A particle in a polyiamond of 29 triangles

·· ·· ·· ·· ·· ▲A ▼B ··
·· ·· ▲C ·· ▲D ▼E ▲F ··
▼G ▲H ▼I ▲J ▼K ▲L ▼M ▲N
▲O ▼P ▲Q ▼R ▲S ▼T ▲U ▼V
·· ·· ▼W ▲X ▼Y ·· ▼Z ▲a
·· ·· ·· ·· ·· ·· ▲b ▼c

These equilateral triangles of side 1 are joined along their common edges. Bound the lowest eigenvalue λ₁ of the continuum −∇² with hard walls. Which corners limit the accuracy?

Bounds are rounded outwards (lower ones down, upper ones up), and the tabulated levels μ are rounded down. Gaps come from the printed bounds.

The area is 29√3/4, so Faber–Krahn gives λ₁ ≥ 1.446. Along the three lattice directions, chord lengths ℓ are at most (5, 4, 4) in K; (4, 4, 4) in L and T; (5, 4, 3) in J, Q and R. Each chord costs at least π²/ℓ², |∇ψ|² is 2/3 of the three squared derivatives' sum, and no triangle, listed or not, has a smaller Σ1/ℓ² than the first, so λ₁ ≥ (2π²/3)(1/25 + 1/16 + 1/16) ≥ 1.085.

Crouzeix–Raviart functions are linear on each triangle and match only at edge midpoints. Their lowest level μ obeys μu = 16u − 4s, where s sums u over the other edges of an edge's two triangles. By Collatz–Wielandt, the largest s/u for any positive u on the 33 inner edges bounds μ from below:

edge | u | s | s/u ≤
AB | 5 | 16 | 3.200
AE | 16 | 5 + 28 + 23 = 56 | 3.500
CI | 37 | 54 + 77 = 131 | 3.541
DE | 28 | 16 + 57 + 23 = 96 | 3.429
DK | 57 | 28 + 88 + 84 = 200 | 3.509
EF | 23 | 16 + 28 + 36 = 80 | 3.479
FM | 36 | 23 + 68 + 35 = 126 | 3.500
GH | 29 | 54 + 48 = 102 | 3.518
HI | 54 | 37 + 29 + 48 + 77 = 191 | 3.538
HP | 48 | 29 + 54 + 30 + 57 = 170 | 3.542
IJ | 77 | 37 + 54 + 88 + 94 = 273 | 3.546
JK | 88 | 57 + 77 + 94 + 84 = 312 | 3.546
JR | 94 | 77 + 88 + 80 + 88 = 333 | 3.543
KL | 84 | 57 + 88 + 68 + 85 = 298 | 3.548
LM | 68 | 36 + 84 + 85 + 35 = 240 | 3.530
LT | 85 | 84 + 68 + 83 + 66 = 301 | 3.542
MN | 35 | 36 + 68 + 20 = 124 | 3.543
NV | 20 | 35 + 33 = 68 | 3.400
OP | 30 | 48 + 57 = 105 | 3.500
PQ | 57 | 48 + 30 + 80 + 44 = 202 | 3.544
QR | 80 | 94 + 57 + 44 + 88 = 283 | 3.538
QW | 44 | 57 + 80 + 19 = 156 | 3.546
RS | 88 | 94 + 80 + 83 + 55 = 312 | 3.546
ST | 83 | 85 + 88 + 55 + 66 = 294 | 3.543
SY | 55 | 88 + 83 + 21 = 192 | 3.491
TU | 66 | 85 + 83 + 33 + 31 = 232 | 3.516
UV | 33 | 20 + 66 + 31 = 117 | 3.546
UZ | 31 | 66 + 33 + 10 = 109 | 3.517
WX | 19 | 44 + 21 = 65 | 3.422
XY | 21 | 55 + 19 = 74 | 3.524
Za | 10 | 31 + 4 = 35 | 3.500
ac | 4 | 10 + 2 = 12 | 3.000
bc | 2 | 4 | 2.000

So μ ≥ 16 − 4×149/42 = 38/21, from KL. Liu's bound 1/λ₁ ≤ 1/μ + (0.1893h)² allows for what such functions miss on triangles of side h. With h = 1 it gives λ₁ ≥ 1.699. From above, take a continuous piecewise linear ψ with these values on the lattice with h = 1/2, where dots lie on the wall:

                         ·   ·   ·
                       ·   0   ·
             ·       ·   2   ·
           ·   ·   ·   6   6   ·
 ·   ·   ·   4   ·  10  12   8   ·
   ·   3   8  12  15  18  15   8   ·
     ·   7  14  19  20  18  12   5   ·
   ·   3  10  16  18  15  11   6   ·
 ·   ·   ·   8  12  10   ·   3   ·
           ·   5   5   ·   ·   1   ·
             ·   ·   ·       ·   0   ·
                           ·   0   ·
                         ·   ·   ·

With Σψ² = 4393 and Σψψ′ = 11191 over neighbouring pairs, λ₁ ≤ 32(13179 − 11191)/(13179 + 11191) ≤ 2.611. On finer meshes, the same two methods give:

h | edges | μ | lower | upper | gap/upper | time
1/2 | 153 | 2.140 | 2.099 | 2.601 | 19% | 10 ms
1/4 | 654 | 2.2524 | 2.241 | 2.425 | 7.6% | 30 ms
1/8 | 2700 | 2.29799 | 2.295 | 2.366 | 3.0% | 60 ms
1/16 | 10968 | 2.316 | 2.315 | 2.345 | 1.3% | 0.5 s (also bounding λ₂ to λ₅)

The finest mesh also proves λ₂ ≥ ρ = 4.28. For a normalized trial state u of energy Λ < ρ and a field σ with div σ = −Λu, let η² = ∫|σ − ∇u|². Lehmann–Goerisch gives 1/λ₁ ≤ 1/Λ + ρη²/(Λ²(ρ − Λ)).

degree | triangles | η² | lower | upper Λ | gap/upper | time
2 | 116 | 0.053 | 2.25 | 2.37 | 5.1% | 10 ms
4 | 116 | 0.014 | 2.308 | 2.339 | 1.3% | 20 ms
2 | 276, graded | 0.00732 | 2.320 | 2.337 | 0.73% | 20 ms
4 | 436, graded | 6.4×10⁻⁵ | 2.32983 | 2.32998 | 0.0064% | 70 ms

At a corner of angle θ, ψ grows as r to the power 180°/θ. With degree 4 and no grading, the small triangles that touch singular corners hold these shares of η²:

corner shared by | angle | exponent | share
CDIJK | 300° | 3/5 | 48.3%
STUYZ | 300° | 3/5 | 43.4%
OPQW | 240° | 3/4 | 3.2%
CGHI | 240° | 3/4 | 1.9%
GHOP | 240° | 3/4 | 1.5%
UVZa | 240° | 3/4 | 0.9%
ABEF | 240° | 3/4 | 0.4%
the other seven together | – | – | 0.1%

The rest of the mesh holds 0.3%.